Free energy of the Ising ferromagnet on the Shastry–Sutherland lattice

The infinite Shastry–Sutherland lattice has sites A, B, C and D in each cell (x,y). The bonds are A–B, A–B(−1,0), A–C, A–C(0,−1), A–D(−1,−1), B–C, B–D, B–D(0,−1), C–D, C–D(−1,0) and their translates, where a bare letter means cell 0. Each site has a spin + or −, and δᵢⱼ is 1 for equal spins and 0 otherwise. The Boltzmann weight has a factor (3/2)^δᵢⱼ for each bond. Up to a shift of the energy's zero, that is H = −ΣJσᵢσⱼ with βJ = 0.203. Z sums these weights on a box of N sites with free boundaries. Bound p = lim (ln Z)/N, which is −βf per site.

Bounds are rounded outwards (lower ones down, upper ones up). Gaps and percentages come from the printed numbers.

Give the states +, − independent probabilities (2/5, 3/5) on every site. By Gibbs–Bogoliubov, p is at least any state's entropy plus its mean log weight, here 0.6730 + (13/10) ln(3/2), so p ≥ 1.2001.

Order the sites by y, then x, then letter, and write the weight as a product of one factor W per site, which depends on that site and on a few earlier ones, its shield. Summing over the last site turns its W into a number R(shield), and so on backwards, so each site multiplies Z by between min R and max R. Moving a positive factor from some sites in one W to their translates in another leaves p unchanged, and can make R more even. Each site is numbered 0, and its shield 1, 2, … is the first k of its list, but always includes those before the semicolon, with which it interacts.
A: B(−1,0), C(0,−1), D(−1,−1); D(−1,0), D(0,−1), C(1,−1), D(1,−1), C(2,−1), D(−2,0), C(−1,0)
B: A, D(0,−1); D(−1,0), C(1,−1), D(1,−1), C(2,−1), D(2,−1), D(−2,0), C(−1,0), C(3,−1)
C: B, A, D(−1,0); D(1,−1), D(−2,0), C(1,−1), D(0,−1), C(−1,0), C(2,−1), D(2,−1)
D: C, B; D(1,−1), D(−1,0), C(1,−1), D(0,−1), C(2,−1), D(2,−1), D(−2,0), C(−1,0)
Shield states are listed up to reversing all spins.

With nothing moved, only the sites that interact with site 0 matter.
A: W = (3/2)^(δ₀₁ + δ₀₂ + δ₀₃), so R(+++) = 27/8 + 1 = 35/8, R(++−) = R(+−+) = R(+−−) = 9/4 + 3/2 = 15/4.
B: W = (3/2)^(δ₀₁ + δ₀₂), so R(++) = 9/4 + 1 = 13/4, R(+−) = 2×3/2 = 3.
C: W = (3/2)^(δ₀₁ + δ₀₂ + δ₀₃), so R(+++) = 27/8 + 1 = 35/8, R(++−) = R(+−+) = R(+−−) = 9/4 + 3/2 = 15/4.
D: W = (3/2)^(δ₀₁ + δ₀₂), so R(++) = 9/4 + 1 = 13/4, R(+−) = 2×3/2 = 3.
Hence 15/4 × 3 × 15/4 × 3 ≤ e^(4p) ≤ 35/8 × 13/4 × 35/8 × 13/4, and 1.210 ≤ p ≤ 1.328.

At k = 2, move factors from 1,3 of A to 0,2 of B; 2,3 of A to 0,3 of C and 1,2 of D to 0,1 of C.
A: W = (3/2)^(δ₀₁ + δ₀₂ + δ₀₃) · (11/12)^(δ₁₃ + δ₂₃), so R(+++) = 2.836 + 0.840 = 3.676, R(++−) = 2.250 + 1.500 = 3.750, R(+−+) = R(+−−) = 2.063 + 1.375 = 3.438.
B: W = (3/2)^(δ₀₁ + δ₀₂) · (12/11)^δ₀₂, so R(++) = 27/11 + 1 = 38/11, R(+−) = 3/2 + 18/11 = 69/22.
C: W = (3/2)^(δ₀₁ + δ₀₂ + δ₀₃) · (12/11)^(δ₀₁ + δ₀₃), so R(+++) = 486/121 + 1 = 607/121, R(++−) = R(+−−) = 27/11 + 18/11 = 45/11, R(+−+) = 324/121 + 3/2 = 1011/242.
D: W = (3/2)^(δ₀₁ + δ₀₂) · (11/12)^δ₁₂, so R(++) = 33/16 + 11/12 = 143/48, R(+−) = 2×3/2 = 3.
Hence, rounding outwards, 3.437 × 69/22 × 45/11 × 143/48 ≤ e^(4p) ≤ 3.750 × 38/11 × 607/121 × 3, and 1.219 ≤ p ≤ 1.319.

At k = 4, move factors from 1,2 of A to 0,4 of B; 1,3 of A to 0,2 of B; 2,3 of A to 0,3 of C; 2,3 of C to 0,4 of A; 1,2 of C to 0,1 of B; 1,3 of C to 0,3 of B and 1,2 of D to 0,1 of C.
A: W = (3/2)^(δ₀₁ + δ₀₂ + δ₀₃) · (14/15)^(δ₁₂ + δ₁₃ + δ₂₃) · (12/11)^δ₀₄, so R(++++) = 2.993 + 0.813 = 3.806, R(+++−) = 2.744 + 0.887 = 3.631, R(++−+) = R(+−++) = R(+−−−) = 2.291 + 1.400 = 3.691, R(++−−) = R(+−+−) = R(+−−+) = 2.100 + 1.527 = 3.627.
B: W = (3/2)^(δ₀₁ + δ₀₂) · (15/14)^(δ₀₂ + δ₀₄) · (11/10)^δ₀₁ · (10/9)^δ₀₃, so R(++++) = 3.157 + 1 = 4.157, R(+++−) = 4.018, R(++−+) = 3.952, R(++−−) = 3.842, R(+−++) = 3.571, R(+−+−) = 3.555, R(+−−+) = 1.768 + 1.786 = 3.554, R(+−−−) = 3.563.
C: W = (3/2)^(δ₀₁ + δ₀₂ + δ₀₃) · (15/14)^δ₀₃ · (11/12)^δ₂₃ · (10/11)^δ₁₂ · (9/10)^δ₁₃ · (13/12)^δ₀₁, so R(++++) = R(+++−) = 2.938 + 0.750 = 3.688, R(++−+) = R(++−−) = 2.216 + 1.461 = 3.677, R(+−++) = R(+−+−) = 2.350 + 1.350 = 3.700, R(+−−+) = R(+−−−) = 1.4896 + 2.2098 ≈ 3.699.
D: W = (3/2)^(δ₀₁ + δ₀₂) · (12/13)^δ₁₂, and R = 27/13 + 12/13 = 3 always.
Hence, rounding outwards, 3.627 × 3.553 × 3.676 × 3 ≤ e^(4p) ≤ 3.807 × 4.157 × 3.701 × 3, and 1.239 ≤ p ≤ 1.293.

At k = 6, move factors from 1,2 of A to 0,4 of B; 1,3 of A to 0,2 of B; 2,3 of A to 0,3 of C; 1,2 of B to 0,5 of A; 2,3 of C to 0,4 of A; 1,2 of C to 0,1 of B; 1,3 of C to 0,3 of B and 1,2 of D to 0,1 of C.
A: W = (3/2)^(δ₀₁ + δ₀₂ + δ₀₃) · (32/33)^δ₁₂ · (21/23)^(−δ₀₄ + δ₁₃ + δ₂₃) · (12/11)^δ₀₅. The 32 sums run from R(+−+−−+) = 2.0543 + 1.6364 ≈ 3.691 to R(++++++) = 3.260 + 0.808 = 4.068.
B: W = (3/2)^(δ₀₁ + δ₀₂) · (33/32)^δ₀₄ · (23/21)^(δ₀₁ + δ₀₂) · (11/12)^δ₁₂ · (19/17)^δ₀₃. The 32 sums run from R(+−+−++) = 1.836 + 1.694 = 3.530 to R(++++++) = 2.8515 + 0.9167 ≈ 3.768.
C: W = (3/2)^(δ₀₁ + δ₀₂ + δ₀₃) · (23/21)^(δ₀₃ − δ₁₂ − δ₂₃) · (17/19)^δ₁₃ · (13/12)^δ₀₁. The 32 sums run from R(++−+++) = 2.226 + 1.500 = 3.726 to R(+−−+++) = 1.484 + 2.250 = 3.734.
D: W = (3/2)^(δ₀₁ + δ₀₂) · (12/13)^δ₁₂, and R = 27/13 + 12/13 = 3 always.
Hence, rounding outwards, 3.690 × 3.530 × 3.725 × 3 ≤ e^(4p) ≤ 4.069 × 3.769 × 3.734 × 3, and 1.245 ≤ p ≤ 1.287.

Next, arbitrary moved factors are optimized for each side separately, the lower one by a local search. The upper bound is then the Markov entropy decomposition, which replaces the entropy per site by that of a site given its shield. Gaps are relative to Δ = p − 1.2000, the gain over uniformly random states, which is 0.0616 at the midpoint of the best bounds.
k | shield states | p ≥ | p ≤ | gap/Δ | time
2 | 12 | 1.224 | 1.301 | 125% | 0.2 s
3 | 16 | 1.234 | 1.288 | 88% | 0.2 s
4 | 32 | 1.242 | 1.280 | 62% | 0.3 s
5 | 64 | 1.256 | 1.268 | 19% | 0.3 s
6 | 128 | 1.2594 | 1.2640 | 7.5% | 0.5 s
7 | 256 | 1.2605 | 1.2628 | 3.7% | 0.8 s
8 | 512 | 1.2609 | 1.2624 | 2.4% | 1 s
9 | 1,024 | 1.26125 | 1.26205 | 1.3% | 9 s
10 | 2,048 | 1.26143 | 1.26185 | 0.68% | 8 s

The Bethe approximation, 1.2510, lies 17% of Δ below the best lower bound. At k = 8, the upper bound is 1.328 with nothing moved, no better with one-site factors, 1.2628 with pairs, no better with triples and 1.2624 with four-site factors, as with all factors.

The local distribution that attains the k = 10 upper bound has, uncertified, ⟨δᵢⱼ⟩ = 0.636, against 0.520 in the product state. With the weight (3/2)^(δᵢⱼ) changed to w^(δᵢⱼ), w = 10/7 gives p ≤ 1.18561 and w = 63/40 gives p ≤ 1.34094. As p is convex in ln w, with slope (5/2)⟨δᵢⱼ⟩, chords to p ≥ 1.26143 prove 0.621 ≤ ⟨δᵢⱼ⟩ ≤ 0.652, averaged over bonds. For the entropy s = p − (5/2)⟨δᵢⱼ⟩ ln(3/2) that means 0.600 ≤ s ≤ 0.633, out of ln 2 = 0.693.